Bound states of a tree with three attractive vertices and three leads

The wires are AB, AC, EG, FI of length 1; AD, CE, DF, FH of length 2. Half-infinite leads start at D, E and F. A continuous ψ has the energy ∫ψ′² + Σαψ(vertex)², with α = −1 at H; α = −1/2 at C and G; α = 0 at A, B, D, E and I; α = 1 at F. Count the levels λ = −κ² below the continuum, and bound them.

Bounds on λ and κ are rounded outwards (lower ones down, upper ones up), and for the supersolution κ coth κℓ is rounded down and κ/sinh κℓ up. Percentages and factors come from the printed bounds, and are rounded up.

For given vertex values, named after the vertices, the least energy is approached with ψ linear on the wires and nearly constant on the leads:

5A²/2 + B² + C² + D² + 3E²/2 + 3F² + G²/2 − H²/2 + I² − 2AB − 2AC − AD − CE − DF − 2EG − FH − 2FI
= (B − A)² + (1/2)(G − 2E)² − (1/2)(E + C)² + (3/2)(C − 2A/3)² + (5/6)(A − 3D/5)² + (7/10)(D − 5F/7)² − (1/2)(H + F)² + (22/7)(F − 7I/22)² + (15/22)I².

With two negative squares, there are exactly two negative levels.

Cutting every wire at its midpoint lowers all levels, and forcing ψ = 0 at a vertex's neighbours raises the lowest. Either way, each attractive vertex is left at the centre of a star, whose κ solves one equation.

vertex | cut star | pinned star
C | κ[tanh(κ/2) + tanh(κ)] = 1/2, κ ≤ 0.602 | unbound: Σ1/ℓ = 3/2 ≥ 1/2
G | κ[tanh(κ/2)] = 1/2, κ ≤ 1.044 | unbound: Σ1/ℓ = 1 ≥ 1/2
H | κ[tanh(κ)] = 1, κ ≤ 1.2 | κ[coth(2κ)] = 1, κ ≥ 0.957

So −1.44 ≤ λ₁ ≤ −0.915.

For given vertex values, the least energy plus κ²∫ψ² is a quadratic form. Its matrix Q has the diagonal α + κ×(leads) + Σκ coth κℓ and the off-diagonals −κ/sinh κℓ. At κ = 0.98, (κ coth κℓ, κ/sinh κℓ) is (1.301, 0.857) for ℓ = 1; (1.019, 0.282) for ℓ = 2. Rounded down and applied to (1, 1, 1, 1, 1, 4, 2, 60, 3), Q gives

A: 3.621×1 − 0.857×(1 + 1) − 0.282×1 = 1.625
B: 1.301×1 − 0.857×1 = 0.444
C: 1.820×1 − 0.857×1 − 0.282×1 = 0.681
D: 3.018×1 − 0.282×(1 + 4) = 1.608
E: 3.300×1 − 0.282×1 − 0.857×2 = 1.304
F: 5.319×4 − 0.282×(1 + 60) − 0.857×3 = 1.503
G: 0.801×2 − 0.857×1 = 0.745
H: 0.019×60 − 0.282×4 = 0.012
I: 1.301×3 − 0.857×4 = 0.475

Such a positive vector with no negative row (a supersolution) makes Q positive semidefinite, so λ₁ ≥ −0.9604. In general Q has one negative pivot for each level below −κ². Take the pivots from A to I.

At κ = 0.977 they are 3.62, 1.10, 1.58, 2.98, 3.24, 5.28, 0.573, 0.0019, 0.073, and at 0.976 the negative one is I's −0.92, so −0.9546 ≤ λ₁ ≤ −0.9525.
At κ = 0.402 they are 2.71, 0.704, 0.633, 1.40, 1.72, 3.52, 0.0012, −0.467, 0.773, and at 0.401 the negative ones are G's −0.00012 and H's −0.32, so −0.16161 ≤ λ₂ ≤ −0.16080.

Against those upper bounds, κ² of the deepest cut stars overstates the binding energies by at most 52% and a factor of 6.8, and the supersolution, with κ set just above the numerical ground state's, overstates the first by at most 0.83%.

With R the inverse of the zero-energy form's matrix, changing one α by −1/Rᵥᵥ makes that form singular, and a level passes through zero.

vertex | α | Rᵥᵥ | the count becomes
A | 0 | 9/5 | 3 for α < −5/9 ≈ −0.556
B | 0 | 14/5 | 3 for α < −5/14 ≈ −0.357
C | −1/2 | 22/15 | 3 for α < −13/11 ≈ −1.18
D | 0 | 5/3 | 3 for α < −3/5
E | 0 | −8/15 | 1 for α ≥ 15/8 ≈ 1.88
F | 1 | 7/15 | 3 for α < −8/7 ≈ −1.14
G | −1/2 | −2/15 | 1 for α ≥ 7
H | −1 | −23/15 | 1 for α ≥ −8/23 ≈ −0.348
I | 0 | 22/15 | 3 for α < −15/22 ≈ −0.682